Barta bounds for the odd (1,0) level of charges 2 and 1 in a plane at R = 1.5

An electron in ℝ² has H = −½Δ − 2/r_A − 1/r_B in atomic units, with A and B fixed 1.5 apart. With ξ = (r_A+r_B)/1.5 and η = (r_B−r_A)/1.5, the odd (1,0) state is y f(ξ)g(η), y being the coordinate across the axis, where f has one node and g has no node. We enclose its energy E without any integral.

Bounds are rounded outwards (lower ones down, upper ones up). Gaps come from the printed bounds.

For E = −(8/9)p², 2r_Ar_B(H−E) acts on fg as the sum of
X = −(ξ²−1)∂² − 3ξ∂ + p²(ξ²−1) − 4.5ξ and Y = −(1−η²)∂² + 3η∂ + p²(1−η²) − 1.5η.
X's second eigenvalue α and Y's lowest β grow with p and cancel at this level, so α + β ≥ 0 at some p proves E ≥ −(8/9)p². Barta's inequality, applied between the nodes, keeps them within the ranges of Xf/f and Yg/g for trial functions with the right numbers of nodes. These ratios have poles unless Xf and Yg vanish at the nodes.

From below, take p = 0.825, t = (ξ−1)/(ξ+1) in [0,1), and f = (ξ+1)^(1.228) e^(−0.825ξ)h(t). Then Xf/f has the term (1.65×2.728 − 4.5)ξ ≥ 0.0012, and the rest is −3.8682 − 2.1220t − [t(1−t)²h″ + (1.5 − 2.844t − 1.956t²)h′]/h. Put h = (t−0.4128)exp(∫v dt) with v ≈ 0.0257, which makes Xf vanish at 0.4128. That makes the rest
−0.2730 − 0.0120t + 0.0002t² − 0.0007t³,
which runs from −0.2730 at t = 0 to −0.2855 at 1. Adding the ξ term's 0.0012, α ≥ −0.285.
Put g = exp(∫v dη) with v = 0.511 + 0.107η. Then Yg/g = 0.6806 − 1.5η − 0.6806η² − (1−η²)(0.3681 + 0.1094η + 0.0114η²) + 3η(0.511 + 0.107η)
= 0.3125 − 0.0764η − 0.0030η² + 0.1094η³ + 0.0114η⁴,
whose turning and end values are 0.2880 at η = −1, 0.3370 at −0.49, 0.2879 at 0.48 and 0.3540 at 1. So β ≥ 0.287, α + β ≥ 0.002, and E ≥ −(8/9)(0.825)² ≥ −0.6050. Here and below, coefficients are shown rounded, but each step and value uses the exact ones.

From above, take p = 0.8215, and f = (ξ+1)^(1.238) e^(−0.8215ξ)h(t). Then Xf/f has the term (1.643×2.738 − 4.5)ξ ≤ −0.001466, and the rest is −3.8910 − 2.1516t − [t(1−t)²h″ + (1.5 − 2.81t − 1.976t²)h′]/h. Put h = (t−0.4155)exp(∫v dt) with v ≈ 0.0306, which makes Xf vanish at 0.4155. That makes the rest
−0.3269 + 0.0065t + 0.0011t² − 0.0009t³,
which runs from −0.3269 at t = 0 to −0.3202 at 1. Adding the ξ term's −0.001466, α ≤ −0.321.
Put g = exp(∫v dη) with v = 0.529 + 0.077η. Then Yg/g = 0.6749 − 1.5η − 0.6749η² − (1−η²)(0.3568 + 0.0815η + 0.0059η²) + 3η(0.529 + 0.077η)
= 0.3180 + 0.0055η − 0.0930η² + 0.0815η³ + 0.0059η⁴,
whose turning and end values are 0.1440 at η = −1, 0.3181 at 0.03, 0.3057 at 0.68 and 0.3180 at 1. So β ≤ 0.319, α + β ≤ −0.002, and E ≤ −(8/9)(0.8215)² ≤ −0.5998.

At p = 0.825, α's floor −0.285 becomes −0.89 with the node 0.4128 at 0.4028 and −0.60 with the node 0.4128 at 0.4228. At p = 0.825, β's floor 0.287 becomes −1.18 without the coefficient 0.511 and −0.04 without the coefficient 0.107. Without (ξ+1)^(1.228), Xf/f would fall like −2.025ξ and give no bound.

Tuning p, the nodes and the polynomials in the two exponents, of the listed degrees in t and η, gives these bounds on E. It starts from a fit to the finite-difference results below. The slack is how far the floors lie under α and β at the true p.
degrees | lower | upper | gap/(−E) | slack under α, β | time
1, 0 | −0.798 | −0.499 | 50% | 7×10⁻⁵, 2 | 60 ms
1, 1 | −0.632 | −0.595 | 6.1% | 7×10⁻⁵, 0.3 | 80 ms
2, 2 | −0.6038 | −0.6007 | 0.51% | 3×10⁻⁵, 0.02 | 80 ms
2, 3 | −0.60211 | −0.60192 | 0.032% | 3×10⁻⁵, 0.001 | 70 ms
3, 4 | −0.601990 | −0.601978 | 0.0020% | 2×10⁻⁶, 5×10⁻⁵ | 80 ms
4, 6 | −0.60198513 | −0.60198484 | 4.8×10⁻⁵% | <10⁻⁶, 2×10⁻⁶ | 0.1 s

Finite differences, uncertified, give E ≈ −0.601985 and α = −β ≈ −0.3060, with f vanishing at t ≈ 0.414. At degree 2, the best Yg/g touches its floor at −1.00 (weight 0.15) and 0.47 (weight 0.85), the weights being the Lagrange multipliers of the search for the highest floor. As a distribution these have ⟨η⟩ = 0.25 and ⟨η²⟩ = 0.34, against the true 0.25 and 0.29.